⁸⁵Mo in the g9/2–d5/2 shell model with a surface delta force, spin 11/2

⁸⁵Mo is modelled as two protons and three neutrons outside an inert ⁸⁰Zr core, in the finite basis of the orbits 0g9/2 and 1d5/2 at ε = 0 and 3 MeV. They interact only through the surface delta force −4πA δ(Ω₁₂), with all radial integrals set to 1 and A = 0.15 MeV for pairs of isospin 0 and 0.2 MeV for isospin 1. Bound E, the lowest of the 542 levels with spin I = 11/2.

Bounds are rounded outwards (lower ones down, upper ones up). Gaps come from the printed numbers.

Diagonal elements of the interaction V, in MeV:
g9/2–g9/2, J = 0…9: −1.00, −0.39, −0.24, −0.17, −0.13, −0.14, −0.07, −0.15, −0.04, −0.27
g9/2–d5/2, J = 2…7: −0.29, −0.25, −0.03, −0.26, −0.01, −0.47 (T = 0) and −0.57, 0, −0.21, 0, −0.10, 0 (T = 1)
d5/2–d5/2, J = 0…5: −0.60, −0.24, −0.14, −0.14, −0.06, −0.21
Between J = 0 pairs in g9/2, d5/2, V ≈ [−1.00, −0.77; −0.77, −0.60].

Average over all determinants of protons (g9/2)², neutrons (g9/2)³. Pair counts times means of the unrounded V, isospin 0 then 1, are 3.3·(−0.205) + 6.7·(−0.111) for g9/2–g9/2. With Σε = 0, this centroid, taken without regard to spin, is −1.42.

H is the sum over 10 pairs of V + (ε₁ + ε₂)/4, whose lowest eigenvalues, with their (J, T), are at least −1.276 (0, 1), −0.508 (2, 1), −0.442 (1, 0) and −0.276 (7, 0). So E ≥ 10·(−1.276) ≥ −12.76. By Sasaki's bound one pair state holds at most (5 − 1)/2 = 2 pairs, so filling the multiplets gives E ≥ 6·(−1.276) + 4·(−0.508) ≥ −9.69.

Minimizing ⟨H⟩ over two-body density matrices that obey necessary conditions gives a lower bound. Coupled to good angular momentum, the matrix has 44 entries, with ⟨I²⟩ = 143/4 (which fixes the spin only on average) and ⟨T²⟩ ≥ 3/4. D, Q and G require ⟨O†O⟩ ≥ 0 for O = aa, a†a† and a†a, and T1 and T2 require ⟨O†O + OO†⟩ ≥ 0 for a†a†a† and a†a†a, in blocks labelled by the rank and isospin of O. Where a row's optimum clearly violates a block not yet imposed, one is named.
conditions | blocks, largest size | E ≥ | gap | violated eigenvalue | time
D | 16, 3 | −8.25 | 365% | G(1, 1): −0.25 | 30 ms
DQ | 32, 3 | −8.25 | 365% | G(1, 1): −0.25 | 50 ms
DG | 36, 4 | −4.64 | 119% | T2(11/2, 1/2): −0.064 | 60 ms
DQG | 52, 4 | −4.64 | 119% | T2(11/2, 1/2): −0.064 | 70 ms
+T1 | 76, 16 | −4.64 | 119% | T2(11/2, 1/2): −0.064 | 0.2 s
+T2 | 103, 50 | −4.22 | 90% | – | 0.8 s
From above, diagonalization (3,013 states, 0.4 s) gives −2.89. So −4.22 ≤ E ≤ −2.89 MeV, with the lower bound from the +T2 row, whose own certificate isn't printed. Gaps to that upper bound are shares of 1.47 MeV, the trial state's gain below the centroid.

In the trial state, the DQG certificate's squares make up its gap of 1.75 MeV (G 76%, D 24%). Of its 20 G blocks, these matter most. Listed, from unrounded values, are the lowest eigenvalue at the DQ optimum, the MeV lost if the block is dropped, its squares' value in the trial state, and the main transitions in its leading square.
block | eigenvalue | loss | value | transitions
(3, 0) | −0.15 | 0.21 | 0.26 | 60% d5/2→d5/2, 39% g9/2→g9/2
(7, 0) | −0.25 | 0.16 | 0.36 | 77% d5/2→g9/2, 18% g9/2→g9/2, 5% g9/2→d5/2
(9, 0) | −0.25 | 0.12 | 0.38 | 100% g9/2→g9/2
(5, 0) | −0.24 | 0.080 | 0.25 | 45% d5/2→g9/2, 44% g9/2→g9/2, 8% d5/2→d5/2
(1, 0) | −0.11 | 0.0096 | 0.02 | 100% d5/2→d5/2
(2, 0) | −0.15 | 0.0085 | 0.04 | 88% d5/2→g9/2, 11% g9/2→d5/2

The orbits' occupations (uncertified), and the number of pairs in the fullest J = 0 isotriplet:
optimum | g9/2 | d5/2 | pairs
DQ | 4.56 | 0.44 | 5.64
DQG | 4.78 | 0.22 | 2.41
+T1 | 4.78 | 0.22 | 2.41
+T2 | 4.81 | 0.19 | 2.09
diagonalization | 4.92 | 0.08 | 1.07

The lowest level of each of these spins, with the same H, has these two lower bounds and upper bound:
I | DQG | +T2 | E ≤
1/2 | −4.75 | −4.41 | −2.47
3/2 | −4.74 | −4.40 | −2.97
5/2 | −4.73 | −4.38 | −3.09
7/2 | −4.71 | −4.34 | −3.21
9/2 | −4.68 | −4.28 | −3.58
11/2 | −4.64 | −4.22 | −2.89
13/2 | −4.59 | −4.13 | −2.98
These figures can't order I = 1/2, 3/2, 5/2, 7/2, 11/2 or 13/2 against I = 9/2. A mixture of the I = 9/2 and 13/2 trial states has the same ⟨I²⟩ as I = 11/2 and an energy of at most −3.30, so no further positivity condition could lift that spin's bound above that energy.